The mixture A₂B₂C in a three-dimensional trap, with Gaussian forces

Two bosons A of mass 1, two bosons B of mass 6 and one particle C of mass 1 move in ℝ³, each with p²/2m + ½mx² (ħ = ω = 1). A pair at distance r has V = 0 for AA, V = 2 exp(−r²/4) for AB, V = −1.5 exp(−r²/4) for AC, V = −exp(−r²/4) for BB and V = −1.5 exp(−r²/4) for BC. E is the ground-state energy.

Bounds, including those on the pairs' levels, are rounded outwards (lower ones down, upper ones up); a tiny safety margin can shift even round values. The gap and percentages come from the printed numbers.

The total mass is 2 + 12 + 1 = 15. Post's identity makes H − 3/2 a sum of pair terms ½wp² + ½kr² + V, with k = mm′/15 and w = (m + m′)²/(15mm′). Bazley's projection certifies their levels.
pair | number | k | w | √(wk) | first order | level ≥
AA | 1 | 1/15 | 4/15 | 0.1333 | 0.2000 + 0 | 0.1999
AB | 4 | 2/5 | 49/90 | 0.46667 | 0.7000 + 1.3624 | 1.8453
AC | 2 | 1/15 | 4/15 | 0.1333 | 0.2000 − 0.8165 | −0.8581
BB | 1 | 12/5 | 4/15 | 0.8000 | 1.2000 − 0.8869 | 0.3090
BC | 2 | 2/5 | 49/90 | 0.46667 | 0.7000 − 1.0218 | −0.3916
So E ≥ 1.5 + 0.1999 + 4 × 1.8453 − 2 × 0.8581 + 0.3090 − 2 × 0.3916 = 6.8907.

The internal kinetic energy of A₂ and B₂ can be reshared, since any normalized mix of pᵢ − P/N, pⱼ − P′/N′ and two species' relative momentum is conjugate to r, with P and P′ their total momenta. A share s from N bosons of total mass M gives like pairs w = 4s/M, and n unlike pairs √w = Σ√(s(N − 1)²/Mn) + √((M + M′)²/15MM′n). A gives 0.175 (was 2/15) to AA, 0.223 (was 4/5) to AB and 0.602 (was 1/15) to AC; B gives 0.025 (was 2/15) to AB, 0.845 (was 4/5) to BB and 0.13 (was 1/15) to BC (0.61 s to optimize).
pair | w, rounded down | √(wk) | first order | level ≥
AA | 0.175 × 2 ≥ 0.35000 | 0.15275 | 0.2291 + 0 | 0.2291
AB | [√(0.223 × 1/8) + √(0.025 × 1/48) + √(49/360)]² ≥ 0.31215 | 0.35336 | 0.5300 + 1.4826 | 1.7624
AC | [√(0.602 × 1/4) + √(3/20)]² ≥ 0.60099 | 0.20016 | 0.3002 − 0.6476 | −0.5803
BB | 0.845 × 1/3 ≥ 0.28166 | 0.8222 | 1.2333 − 0.8840 | 0.3450
BC | [√(0.13 × 1/24) + √(169/360)]² ≥ 0.57571 | 0.47988 | 0.7198 − 1.0121 | −0.3623
Now E ≥ 1.5 + 0.2291 + 4 × 1.7624 − 2 × 0.5803 + 0.3450 − 2 × 0.3623 = 7.2385.

From above take exp(−½Σar²), with a = 0.09 for AA, 0.17 for AB, 0.18 for AC, 2.7 for BB and 0.57 for BC. A pair has ⟨r²⟩ = (3/2)R and ⟨exp(−r²/4)⟩ = (1 + R/4)^(−3/2), where R is its resistance in a network of conductances a. Modes within A have stiffness 2 × 0.09 + 2 × 0.17 + 1 × 0.18 = 0.7 and within B have stiffness 2 × 0.17 + 2 × 2.7 + 1 × 0.57 = 6.31. Energies are rounded up.
pair | R | (3/4)a(1/m + 1/m′) | (3/4)kR | ⟨V⟩ | all such pairs
AA | 2/0.7 ≈ 2.857 | 0.1350 | 0.1429 | 0 | 0.2779
AB | (1/2)/0.7 + (1/2)/6.31 + 1/0.9536 ≈ 1.8422 | 0.1488 | 0.5527 | 1.1331 | 7.3384
AC | (1/2)/0.7 + 1/0.7859 ≈ 1.9867 | 0.2700 | 0.0994 | −0.8192 | −0.8996
BB | 2/6.31 ≈ 0.3170 | 0.6750 | 0.5706 | −0.8919 | 0.3537
BC | (1/2)/6.31 + 1/1.3754 ≈ 0.8063 | 0.4988 | 0.2419 | −1.1388 | −0.7962
With the centre of mass, E ≤ 7.7742.

So 7.2385 ≤ E ≤ 7.7742. The gap 0.5357 is 5.7% of the trial state's Σ|⟨V⟩| = 9.34, and resharing closed 39% of Post's. Gaussians of the unrounded widths overshoot the reshared levels by totals of 0.0057 for AA, 0.2019 for AB, 0.1748 for AC, 0.0002 for BB and 0.0018 for BC, leaving 0.1513 for the trial state's extra kinetic energy and rounding. Whether E is above the free 7.5 stays open.

Changing only AB gives:
V for AB | A's share to AB | Post | reshared | upper
−2 exp(−r²/4) | 0.761 | −3.603 | −3.508 | −3.401
exp(−r²/4) | 0.361 | 4.847 | 5.093 | 5.332
4 exp(−r²/4) | 0.295 | 9.469 | 9.775 | 11.671